Young-diagram inequalities for the SU(3) AB₂ chain

For each n ∈ ℤ, the sites aₙ, bₙ and cₙ have three states (colours), P swaps two sites, and

H = Σₙ [P(aₙ, bₙ) + P(aₙ, cₙ) + P(bₙ, aₙ₊₁) + P(cₙ, aₙ₊₁)].

Bound the ground-state energy per cell, e, in exact rationals.

Bounds are rounded outwards (lower ones down, upper ones up), but values after ≈ are rounded to the nearest. The gap and percentages come from the printed bounds.

Averaged over n, let x = ⟨P(aₙ, bₙ) + P(aₙ, cₙ) + P(bₙ, aₙ₊₁) + P(cₙ, aₙ₊₁)⟩/4, so that e = 4x. A block here is two groups of sites, with one coupling inside each and one between them. The sum P(A) of all swaps in a group equals Σ(column − row) over the boxes of its Young diagram, which has at most three rows and is written by row lengths. The swaps across are P(A; B) = P(A ∪ B) − P(A) − P(B), and α⊗β → γ gives the diagrams of A, B and A ∪ B. A block's lowest level, averaged over its images under the lattice's symmetries, is a linear inequality on the means, and a linear program combines these.

Single bonds give x ≥ −1, so e ≥ −4. Such blocks of three gain nothing in x alone.

Blocks of four sites:
- P(a₁, a₂; b₁, c₁) is least for [11]⊗[2] → [211], at −2 + 1 − 1 = −2, tied with [2]⊗[11] → [211] and [2]⊗[2] → [22], so x ≥ −1/2 (the last optimum had −1).
Then e = 4x ≥ −2. An optimal point is x = −1/2. Such blocks of five or six gain nothing in x alone.

All two-group blocks of up to six among seven consecutive sites (ordered a₁, b₁, c₁, a₂, …), with 9 unknowns, stay at −2.

From above, take products of antisymmetrized blocks. A swap is −1 inside one, and between blocks its mean is the chance of equal colours. Periods of 1, 2, 3 and 4 cells were searched.
- Single sites, repeated every cell: give colour 1 to a₁ and colour 2 to b₁, c₁. Then x = 0, so e ≤ 0.
- Pairs, repeated every four cells: antisymmetrize a₂b₂ in colours {1, 2}, c₂a₃ in colours {1, 3}, a₄b₄ in colours {1, 3} and c₄a₅ in colours {1, 2}; give colour 2 to b₃, c₃ and colour 3 to b₁, c₁. Then x = (8×0 − 4×1 + 4×1/4)/16 = −3/16, so e ≤ −3/4 = −0.75.
- Up to three sites, repeated every cell: antisymmetrize a₁b₁c₁ in a singlet. Then x = (−2×1 + 2×1/3)/4 = −1/3, so e ≤ −4/3 ≈ −1.3333.

Numerically, weighted clusters of 9 sites certify e ≥ −2.00001 (0.2 s for the best cluster tried), and a matrix-product state of bond dimension 16 certifies e ≤ −1.99999 (1 s). The gap between the rational bounds −2 and −4/3 is 0.667, about 20% of the best upper bound's depth below the infinite-temperature energy of 4/3. The rational lower bound is within 0.00001 of e.